A one-dimensional mixture of four Bose gases with contact repulsion

Spinless particles fill an infinite line, with ħ = 1, total density 1 and pair potentials λc δ(x − x′). We bound the ground-state energy per particle, E, at λ = 0.02, 0.1, 1 and 5.

Species | Density | Mass | c with A | c with B | c with C | c with D
A (boson) | 0.2 | 1 | 4 | 4 | 3 | 0
B (boson) | 0.5 | 2 | 4 | 8 | 6 | 2
C (boson) | 0.2 | 1.25 | 3 | 6 | 5 | 2
D (boson) | 0.1 | 1.25 | 0 | 2 | 2 | 6

Bounds on E and e(γ) are rounded outwards (lower ones down, upper ones up). Gaps come from the printed numbers.

A Lieb–Liniger gas of density n, inverse mass μ and coupling g has the energy density μn³e(γ)/2, with γ = g/(μn). Here e rises from γ at weak coupling to π²/3, and is enclosed from its integral equation, at the unrounded γ. The lowest state of any symmetry is bosonic, so this is a lower bound for any set of species that share μ and g. Split H into such pieces, where the μ's of those that hold a species add to at most its 1/mass, and the g's of those that hold a pair to at most its λc. The pieces' energies add to a lower bound.

λ | Piece | n | μ | g | γ | e(γ) ≥ | Energy
0.02 | ABC | 0.9 | 0.23 | 0.06 | 0.290 | 0.22903 | 0.019201
0.02 | BCD | 0.8 | 0.14 | 0.04 | 0.357 | 0.27476 | 0.009847
0.02 | AB | 0.7 | 0.06 | 0.02 | 0.476 | 0.35127 | 0.003615
0.02 | B | 0.5 | 0.07 | 0.04 | 1.14 | 0.70716 | 0.003094
0.02 | D | 0.1 | 0.66 | 0.08 | 1.21 | 0.73883 | 0.000244
So E ≥ 0.0360. Unused coupling: BC 0.02.
0.1 | ABC | 0.9 | 0.25 | 0.3 | 1.33 | 0.7923 | 0.07220
0.1 | BCD | 0.8 | 0.14 | 0.2 | 1.79 | 0.9733 | 0.03488
0.1 | AB | 0.7 | 0.057 | 0.1 | 2.51 | 1.213 | 0.01186
0.1 | B | 0.5 | 0.053 | 0.2 | 7.55 | 2.101 | 0.00696
0.1 | D | 0.1 | 0.66 | 0.4 | 6.06 | 1.926 | 0.00064
So E ≥ 0.1265. Unused coupling: BC 0.1.
1 | ABC | 0.9 | 0.38 | 3 | 8.77 | 2.215 | 0.3068
1 | BCD | 0.8 | 0.12 | 1.7 | 17.7 | 2.663 | 0.0818
1 | CD | 0.3 | 0.3 | 0.3 | 3.33 | 1.435 | 0.0058
1 | A | 0.2 | 0.62 | 1 | 8.06 | 2.152 | 0.0053
1 | D | 0.1 | 0.38 | 4 | 105 | 3.168 | 0.0006
So E ≥ 0.400. Unused coupling: AB 1, BB 3.3, BC 1.3, BD 0.3.
5 | ABC | 0.9 | 0.5 | 13.6 | 30.2 | 2.895 | 0.5276
5 | AC | 0.4 | 0.3 | 1.35 | 11.3 | 2.391 | 0.0230
5 | A | 0.2 | 0.2 | 5.05 | 126 | 3.188 | 0.0026
5 | D | 0.1 | 0.8 | 30 | 375 | 3.255 | 0.0013
So E ≥ 0.554. Unused coupling: AB 6.4, AC 0.05, BB 26.4, BC 16.4, BD 10, CC 10.05, CD 10.

From above, a group of species shares one Lieb–Liniger wavefunction, with μ averaged over its particles and g over its pairs. Groups that overlap are independent, and add the mean field λc n n′ for each two of their species. Separate domains divide the line; n is then the density inside one, and its energy is weighted by its share.

λ | Group | Domain (share) | n | μ | g | γ | e(γ) ≤ | Energy
0.02 | A | 1 (1) | 0.2 | 1 | 0.08 | 0.400 | 0.30292 | 0.001212
0.02 | BC | 1 (1) | 0.7 | 41/70 | 34/245 | 0.338 | 0.26228 | 0.026346
0.02 | D | 1 (1) | 0.1 | 0.8 | 0.12 | 1.50 | 0.86236 | 0.000345
Mean field adds 0.013200, so E ≤ 0.0412.
0.1 | AC | 1 (0.4) | 1 | 0.9 | 0.375 | 0.417 | 0.31368 | 0.05646
0.1 | D | 1 (0.4) | 0.25 | 0.8 | 0.6 | 3.00 | 1.3522 | 0.00338
0.1 | B | 2 (0.6) | 5/6 | 0.5 | 0.8 | 1.92 | 1.0223 | 0.08874
Mean field adds 0.01000, so E ≤ 0.1586.
1 | A | 1 (0.24) | 5/6 | 1 | 4 | 4.80 | 1.736 | 0.1206
1 | D | 1 (0.24) | 5/12 | 0.8 | 6 | 18.0 | 2.672 | 0.0186
1 | B | 2 (0.54) | 25/27 | 0.5 | 8 | 17.3 | 2.651 | 0.2841
1 | C | 3 (0.22) | 10/11 | 0.8 | 5 | 6.88 | 2.029 | 0.1341
So E ≤ 0.558.
5 | A | 1 (0.26) | 10/13 | 1 | 20 | 26.0 | 2.8394 | 0.1680
5 | D | 1 (0.26) | 5/13 | 0.8 | 30 | 97.5 | 3.1591 | 0.0187
5 | B | 2 (0.51) | 50/51 | 0.5 | 40 | 81.6 | 3.1345 | 0.3766
5 | C | 3 (0.23) | 20/23 | 0.8 | 25 | 35.9 | 2.9534 | 0.1787
So E ≤ 0.742.

Method | λ = 0.02 | λ = 0.1 | λ = 1 | λ = 5
E ≥, pieces of one species (0.03 s per λ) | 0.0169 | 0.0533 | 0.112 | 0.124
E ≥, pieces of up to two species (0.1 s) | 0.0301 | 0.1020 | 0.263 | 0.326
E ≥, pieces of up to three species (0.1 s) | 0.0360 | 0.1265 | 0.400 | 0.554
E ≥, pieces of up to four species (0.1 s) | 0.0360 | 0.1265 | 0.400 | 0.554
E ≤, all independent | 0.0422 | 0.1794 | 1.373 | 6.425
E ≤, one group | 0.0420 | 0.1697 | 0.711 | 1.019
E ≤, all apart | 0.0512 | 0.1963 | 0.725 | 1.001
E ≤, best grouping | 0.0412 | 0.1586 | 0.558 | 0.742
best gap/upper bound | 13% | 20% | 28% | 25%